Handy–Bessis bounds for the well exp(2x) − 6 exp(x) + exp(−x) + exp(−2x)

A particle on the whole line has H = p² + V, with V = exp(2x) − 6 exp(x) + exp(−x) + exp(−2x) and ħ = 2m = 1. Bound the lowest level, E₀.

Bounds, including derived ones, are rounded outwards (lower ones down, upper ones up). Widths and widening factors come from the printed numbers.

In z = eˣ the potential is z² − 6z + z⁻¹ + z⁻², and a prime is d/dx = z d/dz. The lowest state has no node, so μₜ = ∫zᵗψ dx are the moments of a positive measure. For a test function h, (H − E)h = R with
  R = −h″ + (z² − 6z + z⁻¹ + z⁻² − E)h.
At E = E₀, ∫Rψ dx = 0. Taking h = zᵗ for any integer t gives
  μₜ₊₂ − 6μₜ₊₁ − [t² + E]μₜ + μₜ₋₁ + μₜ₋₂ = 0
With μ₀ = 1, in terms of E, μ₁, μ₋₁ and μ₂,
  μ₋₂ = E + 6μ₁ − μ₋₁ − μ₂
  μ₋₃ = 6 − E − 7μ₁ + 2μ₋₁ + Eμ₋₁ + μ₂
  μ₃ = −1 + μ₁ + Eμ₁ − μ₋₁ + 6μ₂
  μ₋₄ = −7 + 5E + E² + 31μ₁ + 6Eμ₁ − 2Eμ₋₁ − 5μ₂ − Eμ₂

Their Hankel matrix must be positive, also when weighted by z. Where that fails, some h has R > 0, which the integral above forbids at E₀. At E = −7.3,
  h = z² − 20z + 117 − 120z⁻¹ + 50z⁻²
  h″ = 4z² − 20z − 120z⁻¹ + 200z⁻²
  R = z⁴ − 26z³ + 240.3z² − 947z + 1605.1 − 959z⁻¹ + 162z⁻² − 70z⁻³ + 50z⁻⁴
R is positive for z > 0, with minimum 2.1 at z ≈ 3.05. As h > 0 too, the local energy E + R/h exceeds E, and E₀ > −7.3 (Barta).
At E = 0,
  h = z³ − 40z² + 550z − 2560 + 2440z⁻¹ − 800z⁻² + 100z⁻³
  h″ = 9z³ − 160z² + 550z + 2440z⁻¹ − 3200z⁻² + 900z⁻³
  R = z⁵ − 46z⁴ + 781z³ − 5699z² + 17211z − 14930 + 450z⁻¹ + 2480z⁻² + 740z⁻³ − 700z⁻⁴ + 100z⁻⁵
R is positive for z > 0, with minimum 49 at z ≈ 0.783. Here h changes sign at z ≈ 0.655 and 6.94. Kept only where h < 0, so that hR < 0, the test function is a trial state of energy below E, so E₀ < 0.
The table has the best bounds found as more moments are used, each with an exactly checked h. Diagonalization guides the search for E. The interval's width is relative to the first excitation energy, E₁ − E₀ ≈ 5.38.

moments | matrix size | E₀ | width | seconds
z⁻² to z² | 3 | ≥ −8.6 | — | 0.03
z⁻³ to z³ | 4 | ≥ −8.6 | — | 0.04
z⁻⁴ to z⁴ | 5 | ≥ −7.2 | — | 0.04
z⁻⁵ to z⁵ | 6 | [−7.1, −0.7] | 1.2 | 0.06
z⁻⁶ to z⁶ | 7 | [−6.7, −3.0] | 0.69 | 0.06
z⁻⁷ to z⁷ | 8 | [−5.92, −3.9] | 0.38 | 0.07
z⁻⁸ to z⁸ | 9 | [−5.92, −5.30] | 0.12 | 0.09
z⁻¹⁰ to z¹⁰ | 11 | [−5.59, −5.468] | 0.023 | 0.1
z⁻¹² to z¹² | 13 | [−5.540, −5.486] | 0.010 | 0.2
z⁻¹⁴ to z¹⁴ | 15 | [−5.520, −5.500] | 0.0037 | 0.2
z⁻¹⁶ to z¹⁶ | 17 | [−5.5134, −5.5090] | 8.2×10⁻⁴ | 0.3

With moments from z⁻¹⁰ to z¹⁰: leaving out the matrix weighted by z widens the interval to [−5.76, −5.468], by a factor of 2.4.

Let E* be the lowest level for V = exp(2x) − 3 exp(x) + exp(−x) + exp(−2x). With test functions h,
  R = −h″ + (z² − 3z + z⁻¹ + z⁻² − E)h
  μₜ₊₂ − 3μₜ₊₁ − [t² + E]μₜ + μₜ₋₁ + μₜ₋₂ = 0
  μ₋₂ = E + 3μ₁ − μ₋₁ − μ₂
  μ₋₃ = 3 − E − 4μ₁ + 2μ₋₁ + Eμ₋₁ + μ₂
  μ₃ = −1 + μ₁ + Eμ₁ − μ₋₁ + 3μ₂
At E = −0.5,
  h = z² − 20z + 122 − 80z⁻¹ + 20z⁻²
  h″ = 4z² − 20z − 80z⁻¹ + 80z⁻²
  R = z⁴ − 23z³ + 178.5z² − 435z + 302 + 82z⁻¹ − 28z⁻² − 60z⁻³ + 20z⁻⁴
R is positive for z > 0, with minimum 2.2 at z ≈ 1.77. Also h > 0, so E* > −0.5.
At E = 4,
  h = z³ − 30z² + 294z − 960 + 740z⁻¹ − 200z⁻² + 20z⁻³
  h″ = 9z³ − 120z² + 294z + 740z⁻¹ − 800z⁻² + 180z⁻³
  R = z⁵ − 33z⁴ + 371z³ − 1601z² + 2121z + 1684 − 3746z⁻¹ + 1320z⁻² + 280z⁻³ − 180z⁻⁴ + 20z⁻⁵
R is positive for z > 0, with minimum 3.2 at z ≈ 3.74. Here h changes sign at z ≈ 0.544 and 4.47, so E* < 4.
Moments from z⁻¹⁶ to z¹⁶ put E* in [0.9993, 1.00036], and E* − E₀ in [6.50830, 6.51376].